Weighted clusters for the spin-1/2 Heisenberg model on the ruby lattice with centred triangles, J = (0.5, 0.8, 1)

Spins 1/2 sit on the infinite ruby lattice with centred triangles. Its 2D cell has eight sites (A1 to A6, B1, B2), and A6(0,1) is A6 shifted by (0,1) cells. Each cell's 18 bonds form three symmetry classes:
class 1, J₁ = 0.5: A1–A2, A1–A5, A2–A5, A3–A4, A3–A6, A4–A6 (making triangles)
class 2, J₂ = 0.8: A1–A3, A1–A6(0,1), A2–A3(1,0), A2–A4(0,1), A4–A5, A5–A6(1,0) (making hexagons)
class 3, J₃ = 1: A1–B2, A2–B2, A3–B1, A4–B1, A5–B2, A6–B1 (spokes, making three-arm stars)
H = Σ J Sᵢ·Sⱼ counts each bond once, with ħ = 1. Bound the ground-state energy per site, e.

Bounds are rounded outwards (lower ones down, upper ones up). Unless stated otherwise, gaps and percentages come from the printed numbers.

Let c₁, c₂, c₃ be the means of ⟨S·S⟩ over each class. Then e = 0.375 c₁ + 0.6 c₂ + 0.75 c₃. Adding angular momenta shows 2c₂ ≥ −1 on a two-arm star (A1, A3, A6(0,1)) and c₁ + 2c₃ ≥ −3/4 on a triangle (A1, A5, B2). Multiplying by 0.3 and 0.375 and summing gives e ≥ −0.5813.

Any state bounds e from above. These repeat a unit along the given cell vectors, perhaps with commuting or disjoint gates on top, so that interval arithmetic can evaluate them on the infinite lattice.
optimized unit | repeated by | e ≤
16 unentangled spins | (1,0) (1,−2) | −0.2593
16 spins with 36 commuting gates exp(−iθSᶻSᶻ), one a bond, in local axes | (1,0) (1,−2) | −0.3999
one 16-site cluster | (1,0) (1,−2) | −0.3917
one 16-site cluster joined by four 4-site gates | (1,0) (1,−2) | −0.4254

For Anderson's cluster bound, spread one cell's total couplings, 3 for c₁, 4.8 for c₂ and 6 for c₃, over the matching terms in a cluster, to make an operator W. Averaged over its symmetry copies, ⟨W⟩ = 8e in the ground state, so e ≥ λ/8 for its lowest eigenvalue λ. The weights can be tuned, and other terms added with weights that cancel over equivalent places, since neither changes that average. These are six of 50 clusters tried with tuned weights, each the best trade-off of bound and simplicity in its size range, except II, picked as a weaker contrast:
I, a triangle with four of its five neighbours: A1, A5, B2, A3, A4, A6(1,0), A6(0,1)
II, a square with four of its eight neighbours: A1, A3, A4, A5, B1, B2, A2, A6
III, B1 with its three neighbours and five further sites: B1, A3, A4, A6, A1(0,−1), A2(0,−1), B2(0,−1), A5, A5(−1,0)
IV, B1 with its three neighbours and six further sites: B1, A3, A4, A6, A1, A5, A1(0,−1), A2(−1,0), A2(0,−1), A5(−1,0)
V, B1 with its three neighbours and nine further sites: B1, A3, A4, A6, A1, A5, A1(0,−1), A2(−1,0), A2(0,−1), A5(−1,0), B2, B2(−1,0), B2(0,−1)
VI, a square with its eight neighbours and four further sites: A1, A3, A4, A5, B1, B2, A2, A6, A2(−1,0), A2(0,−1), A6(1,0), A6(0,1), A1(1,−1), A3(1,−1), A4(−1,1), A5(−1,1)

The table has certified lower bounds on e, with the number of free weights in brackets. The gap is from a row's best bound to the best trial state's energy, relative to that energy's magnitude, 0.4254.
cluster | sites | bonds by class | equal weights | tuned weights | added pair terms | added four-site terms | gap | seconds
I | 7 | 2+4+2 | −0.6081 | −0.4996 (2) | −0.4990 (3) | −0.4990 (4) | 17% | <0.1
II | 8 | 6+2+6 | −0.6501 | −0.5844 (2) | none free | −0.5844 (3) | 37% | 0.3
III | 9 | 4+4+5 | −0.5264 | −0.4743 (5) | −0.4736 (9) | −0.4698 (37) | 10% | 0.6
IV | 10 | 6+6+3 | −0.5190 | −0.4706 (1) | none free | none free | 11% | 0.2
V | 13 | 6+6+9 | −0.5059 | −0.4695 (2) | −0.4695 (3) | −0.4668 (11) | 9.7% | 3
VI | 16 | 6+12+6 | −0.5044 | −0.4619 (5) | −0.4542 (15) | not run | 6.8% | 35
On VI, tuned weights close 54% of the gap from −0.5044 and added pair terms 9.7%. The 7 sites of I beat the 8 of II by 0.0854.

Number the sites of VI from 1 to 16. Each row's terms share its weight evenly.
for | terms | equal weight | mean in a ground state of that W | tuned weight
c₁ | 1–4, 2–3 | 1 | −0.274 | 1.32
c₁ | 1–7, 2–8, 3–8, 4–7 | 2 | 0.089 | 1.68
c₂ | 1–2, 3–4 | 0.8 | −0.385 | 2.16
c₂ | 1–12, 2–9, 3–10, 4–11 | 1.6 | −0.393 | 2.34
c₂ | 9–15, 10–14, 11–13, 12–16 | 1.6 | −0.500 | 0.34
c₂ | 13–14, 15–16 | 0.8 | −0.430 | −0.04
c₃ | 1–6, 2–5, 3–5, 4–6 | 4 | −0.116 | 4.74
c₃ | 5–8, 6–7 | 2 | −0.697 | 1.26
Equal weights let c₃ be −0.697 on 5–8 but −0.116 on the equivalent 1–6. Tuning gives these two terms the weights 0.63 and 1.2, and both means become −0.318 in a mixture of the tuned W's lowest states. For total Sᶻ = 0, 1, 2, 3, 4, W's lowest levels are −3.6951, −3.6899, −3.6835, −3.6068, −3.4199, and no other sector goes below the least of them. With these rounded weights, interval Cholesky factorization proves W ≥ −3.6952, so e ≥ −0.4619.

That optimum still tells apart operators that the lattice makes equivalent. Added terms equalize the sets (a), (b) and (c) in turn, each the best of up to four tried, using four of the ten further free weights.
set | added terms | mean just before its turn | weight
(a) | S·S on 1–15, 2–16, 3–13, 4–14 | −0.141 | 0.262
(a) | S·S on 9–12, 10–11 | −0.312 | −0.262
(b) | S·S on 1–3, 2–4 | −0.037 | 0.183
(b) | S·S on 7–11, 7–12, 8–9, 8–10 | −0.095 | −0.183
(c) | S·S on 1–9, 2–12, 3–11, 4–10 | 0.182 | 0.432
(c) | S·S on 1–16, 2–15, 3–14, 4–13 | 0.173 | −0.617
(c) | S·S on 9–16, 10–13, 11–14, 12–15 | 0.197 | 0.185
The eight earlier weights are now 1.547, 1.453, 2.569, 2.346, −0.114, −0.001, 4.784, 1.216. With this rounding, W ≥ −3.6410, so e ≥ −0.4552, a gain of 0.0067. With unrounded weights, the three steps bring 81%, 10% and 9% of the gain. The table's −0.4542 comes from a separate certificate, with all 15 free weights tuned to seven decimals.

The best lower bound is the table's entry for VI with added pair terms, whose certificate isn't printed. So −0.4542 ≤ e ≤ −0.4254, which is 0.1661 to 0.1949 below the unentangled state's −0.2593. Diagonalizing 16 sites with periods (1,0) (1,−2) gives an uncertified −0.4512.
uncertified mean | optimum of cluster VI | best trial state | difference × coefficient in e
c₁ | 0.0355 | 0.1143 | 0.0296
c₂ | −0.3920 | −0.3702 | 0.0131
c₃ | −0.3097 | −0.3282 | −0.0139
The last column adds up to 0.0288, which is cluster VI's gap.

Retuning cluster V, without added terms, at other values of J₂ gives these bounds, beside its uncertified means:
J₂ | e ≥ | c₁ | c₂ | c₃
0.2 | −0.3014 | −0.12 | −0.26 | −0.29
0.4 | −0.3503 | 0.00 | −0.37 | −0.32
0.6 | −0.4081 | 0.03 | −0.40 | −0.32
1 | −0.5332 | 0.04 | −0.43 | −0.30
1.2 | −0.5986 | 0.04 | −0.44 | −0.29
1.6 | −0.7328 | 0.03 | −0.45 | −0.27
Used as a trial state at another J₂, the original ground state has energy e + (0.75 c₂)(J₂ − 0.8), which can't be below that row's bound. Since e ≤ −0.4254, J₂ = 1.6 gives c₂ ≥ (−0.7328 + 0.4254)/0.6 ≥ −0.513 and J₂ = 0.2 gives c₂ ≤ (−0.3014 + 0.4254)/(−0.45) ≤ −0.275.